A Delsarte–Yudin test of an eigenspace embedding of the McLaughlin graph with all antipodes as a ground state of 1/r⁴ on S²¹

N = 550 classical particles lie on the unit sphere in ℝ²², and r is the chord between two. The energy E sums 1/r⁴ over all 150975 pairs, and E₀ is its minimum. The candidate is the vertices of the McLaughlin graph, which is distance-regular with intersection array {112, 81; 1, 56}, projected on the eigenspace −28 of its adjacency matrix and normalized, together with their negatives.

Bounds are rounded outwards (lower ones down, upper ones up). Unlike other decimals, differences from a bound (also as percentages) use its printed value.

A vertex has 112, 162 others at graph distances 1, 2. The eigenvalue equation for the inner products t_i at distance i reads 112t₁ = −28, 1 + 30t₁ + 81t₂ = −28t₁, so they are −1/4, 1/6. Their squares sum to 25/2 over all vertices, which confirms the dimension 275/(25/2) = 22. The negatives repeat each count with the opposite sign.

With t = x·y = 1 − r²/2, a pair has f(t) = 1/(2 − 2t)². The zonal polynomials of S²¹ are P₁ = t, P₂ = (22t² − 1)/21, P₃ = (8t³ − t)/7, P₄ = (208t⁴ − 48t² + 1)/161, P₅ = (728t⁵ − 260t³ + 15t)/483, P₆ = (1456t⁶ − 728t⁴ + 78t² − 1)/805, … Decimals are calculated from unrounded values, and then rounded.
t | partners n | f | P₂ | P₃ | P₄ | P₅
−1 | 1 | 1/16 | 1 | −1 | 1 | −1
−1/4 | 112 | 4/25 | 1/56 | 1/56 | −19/2576 | −17/20608
−1/6 | 162 | 9/49 | −1/54 | 1/54 | −2/1863 | −193/67068
1/6 | 162 | 9/25 | −1/54 | −1/54 | −2/1863 | 193/67068
1/4 | 112 | 4/9 | 1/56 | −1/56 | −19/2576 | 17/20608
So E/N = ½ Σ n f = 27489361/352800. The candidate's structure factors S_k = 1 + Σ n P_k are S₁ = 0, S₂ = 0, S₃ = 0, S₄ = 0, S₅ = 0, S₆ = 4375/1656, so it's a 5-design. Any configuration's S_k are sums of squares, and for h = Σ c_k P_k,
2E/N = 550c₀ − h(1) + Σ n (f − h) + Σ_(k≥1) c_k S_k.
A bound needs h ≤ f and c₁, c₂, … ≥ 0.

In an ideal 5-design, the 549 partners would have Σt = −1, Σt² = 24, Σt³ = −1, Σt⁴ = 17/8, Σt⁵ = −1. Gauss quadrature puts them at the roots of 200t³ + 168t² − 11t − 7, that is at −0.8565, −0.1941, 0.2106, with weights 2.24, 282.26, 264.5. Let h touch f nearby. The divided differences of f at −6/7, −6/7, −1/5, −1/5, 3/14, 3/14 are
order 0: 49/676, 49/676, 25/144, 25/144, 49/121, 49/121
order 1: 343/4394, 3745/24336, 125/432, 4865/8712, 1372/1331
order 2: 36505/316368, 7525/36504, 16975/26136, 54635/47916
order 3: 131075/949104, 0.4137891, 170275/143748
order 4: 0.2573062, 0.7193658
order 5: 0.4312556
Newton's products expand as
t + 6/7 = 6/7 + P₁
(t + 6/7)² = 841/1078 + (12/7) P₁ + (21/22) P₂
(t + 6/7)²(t + 1/5) = 1261/5390 + (2357/1960) P₁ + (201/110) P₂ + (7/8) P₃
(t + 6/7)²(t + 1/5)² = 21873/215600 + (3071/4900) P₁ + (40398/25025) P₂ + (37/20) P₃ + (161/208) P₄
(t + 6/7)²(t + 1/5)²(t − 3/14) = 20369/3018400 + (181351/1783600) P₁ + (81594/175175) P₂ + (3343/2800) P₃ + (3059/2080) P₄ + (69/104) P₅
So h = 0.2907383 + 0.6470571 P₁ + 0.97874 P₂ + 1.111746 P₃ + 0.833401 P₄ + 0.2861215 P₅. The slack f − h = (60025/315814356)(t + 6/7)²(t + 1/5)²(t − 3/14)²(2698 − 2269t)/(1 − t)² is nonnegative on [−1, 1). Hence E₀/N ≥ (550c₀ − h(1))/2 ≈ (550 × 0.2907383 − 4.147804)/2, and
77.8791 ≤ E₀/N ≤ 77.9177.

These bounds differ by 0.0386, which is 1.4% of the 2.82 saved over random positions. Of the slack, 5.9% comes from t = −1, 11.5% from t = −1/4, 6.9% from t = −1/6, 42.6% from t = 1/6 and 33.1% from t = 1/4.

Lower degrees give 68.3 (degree 1, contacts at −0.002), 72.3 (degree 2, contacts at −1, 0.042), 77.53 (degree 3, contacts at −0.23, 0.19) and 77.848 (degree 4, contacts at −1, −0.201, 0.208).